Barta's bound for the XXZ model on a 20-site fragment of the honeycomb lattice

For 20 spins 1/2, H = Σ (SᵢˣSⱼˣ + SᵢʸSⱼʸ + 0.5 SᵢᶻSⱼᶻ) over 23 bonds: 1–2, 1–5, 2–6, 3–7, 4–5, 4–8, 5–9, 6–10, 7–8, 7–12, 8–13, 9–10, 9–14, 11–12, 11–15, 12–16, 13–14, 13–17, 14–18, 15–19, 16–17, 16–20, 19–20. Bound the lowest energy E with total Sᶻ = 0, and the step from E to the lowest energy with Sᶻ = 1.

Bounds are rounded outwards (lower ones down, upper ones up) unless marked “about”, and the stars' minima are rounded down. Errors and the step's range come from the printed bounds.

Rotating the sublattice {1,4,6,7,9,11,13,16,18,19} by π about z (Marshall) makes every exchange element −1/2, so E ≥ min Hψ/ψ for any ψ > 0 on the 184,756 configurations with 10 spins down. If a counts antiparallel bonds, ψ = 1 has Hψ/ψ = 2.875 − 0.75a. As a is at most 23 and averages 23×2×10×10/(20×19) = 230/19, −14.375 ≤ E ≤ −6.203.

Take ψ = tᵃ with t = 1.26. Exchanging an antiparallel bond's spins adds −½t^(the change in a) to the diagonal energy. The worst configuration at each a:
a | configurations | down spins of the worst | Hψ/ψ
23 | 2 | {1,4,6,7,9,11,13,16,18,19} | −2.875 − ½(8t⁻² + 8t⁻³ + 7t⁻⁴) ≥ −8.783
21 | 30 | {1,4,6,7,9,11,13,14,16,19} | −2.375 − ½(t² + 2t⁻¹ + 9t⁻² + 6t⁻³ + 3t⁻⁴) ≥ −8.892
20 | 94 | {2,3,5,8,10,11,13,16,18,19} | −2.125 − ½(4 + 4t⁻¹ + 8t⁻² + 4t⁻³) ≥ −9.232
19 | 396 | {1,6,7,8,9,11,16,17,18,19} | −1.875 − ½(2t + 3 + 2t⁻¹ + 10t⁻² + 2t⁻³) ≥ −9.078
18 | 1294 | {1,4,6,7,9,12,14,15,17,19} | −1.625 − ½(t² + 6 + 5t⁻¹ + 4t⁻² + 2t⁻³) ≥ −9.163
17 | 3576 | {1,2,3,4,10,12…16} | −1.375 − ½(2t + 7 + 6t⁻¹ + 2t⁻²) ≥ −9.146
16 | 8106 | {2,3,4,5,10,11,16,17,18,19} | −1.125 − ½(2t³ + 2t² + 2 + 4t⁻¹ + 6t⁻²) ≥ −9.190
15 | 15,104 | {2,3,4,5,10,12,15,16,17,18} | −0.875 − ½(3t³ + t² + 4 + 3t⁻¹ + 4t⁻²) ≥ −9.120
14 | 22,692 | {3,4,5,6,9,12,15,16,17,18} | −0.625 − ½(4t³ + 6 + 2t⁻¹ + 2t⁻²) ≥ −9.050
13 | 28,920 | {1,3,4,5,6,12,15,16,17,18} | −0.375 − ½(t⁴ + 3t³ + t² + 5 + t⁻¹ + 2t⁻²) ≥ −8.957
12 | 30,454 | {2,7…14,19} | −0.125 − ½(2t⁴ + 2t³ + 2t² + 4 + 2t⁻²) ≥ −8.864
11 | 27,680 | {2,3,5,9,11,13,14,15,17,19} | 0.125 − ½(t⁴ + 3t³ + 3t² + t + 1 + t⁻¹ + t⁻²) ≥ −8.359
10 | 21,632 | {1,3,5,7,9,10,12,15,16,17} | 0.375 − ½(2t⁴ + 3t³ + 2t² + t + 1 + t⁻²) ≥ −8.179
9 | 13,640 | {1,2,3,5,9,11,13,14,15,17} | 0.625 − ½(t⁴ + 4t³ + 4t²) ≥ −7.812
8 | 7030 | {4,5,6,9,10,11,12,15,16,17} | 0.875 − ½(2t⁴ + 4t³ + 2t²) ≥ −7.234
7 | 2926 | {1,2,4,5,6,8,11,13,15,17} | 1.125 − ½(3t⁴ + 2t³ + 2t²) ≥ −6.244
6 | 898 | {2,3,6,7,9,10,11,12,14,18} | 1.375 − ½(4t⁴ + 2t²) ≥ −5.254
5 | 218 | {1,2,3,5,6,7,9,10,11,12} | 1.625 − ½(3t⁴ + t³ + t²) ≥ −3.950
4 | 52 | {3,4,5,7,8,9,13,14,17,18} | 1.875 − ½(t⁴ + 3t³) ≥ −2.386
3 | 12 | {1…10} | 2.125 − ½(3t⁴) ≥ −1.656
So E ≥ −9.232. Raising t worsens the row a = 16, and lowering it a = 20. Numerically, those values of a hold 18% and 4.2% of the true state's weight.

For comparison, a star of d bonds with Sᶻ = m has its lowest level at −Δ/4 − ½√((d+1)²/4 + (Δ² − 1)m²) if |m| ≤ (d − 1)/2, where Δ = 0.5 is the zz coupling. Its polarized states, at Δd/4, lie higher. H is the sum of the stars of 1, 2 and 3 bonds around {1,4,6,7,9,11,13,16,18,19}, with the minima −0.125 − 2/4, −0.125 − ½√(1.5² − 0.75×0.5²) and −0.125 − 4/4, so E ≥ −0.625 − 5×0.844 − 4×1.125 = −9.345.

The eigenvector certifies −8.08060 ≤ E ≤ −8.08059. Barta's and Rayleigh's bounds, each optimized, with parameters counted after symmetry and errors relative to that upper end:
  tᵃ (1 parameter, 0.3 s): −9.202 (14%) and −7.691 (4.8%)
  a factor per bond (12 parameters, 0.8 s): −8.850 (9.5%) and −7.797 (3.5%)
  + pairs at distance 2 (29 parameters, 2 s): −8.601 (6.4%) and −7.940 (1.7%)
  + all pairs (90 parameters, 12 s): −8.362 (3.5%) and −8.055 (0.32%)
Rayleigh's best t is about 1.410, and at its unrounded value Barta's bound is about −11.4.

With 9 spins down, such functions give [−8.252, −7.913]. So by them alone the step lies between −8.252 + 8.055 = −0.197 and −7.913 + 8.362 = 0.449, which doesn't even show its sign. That sector's eigenvector certifies [−7.93500, −7.93499], and the two eigenvectors narrow the difference to [0.14559, 0.14561].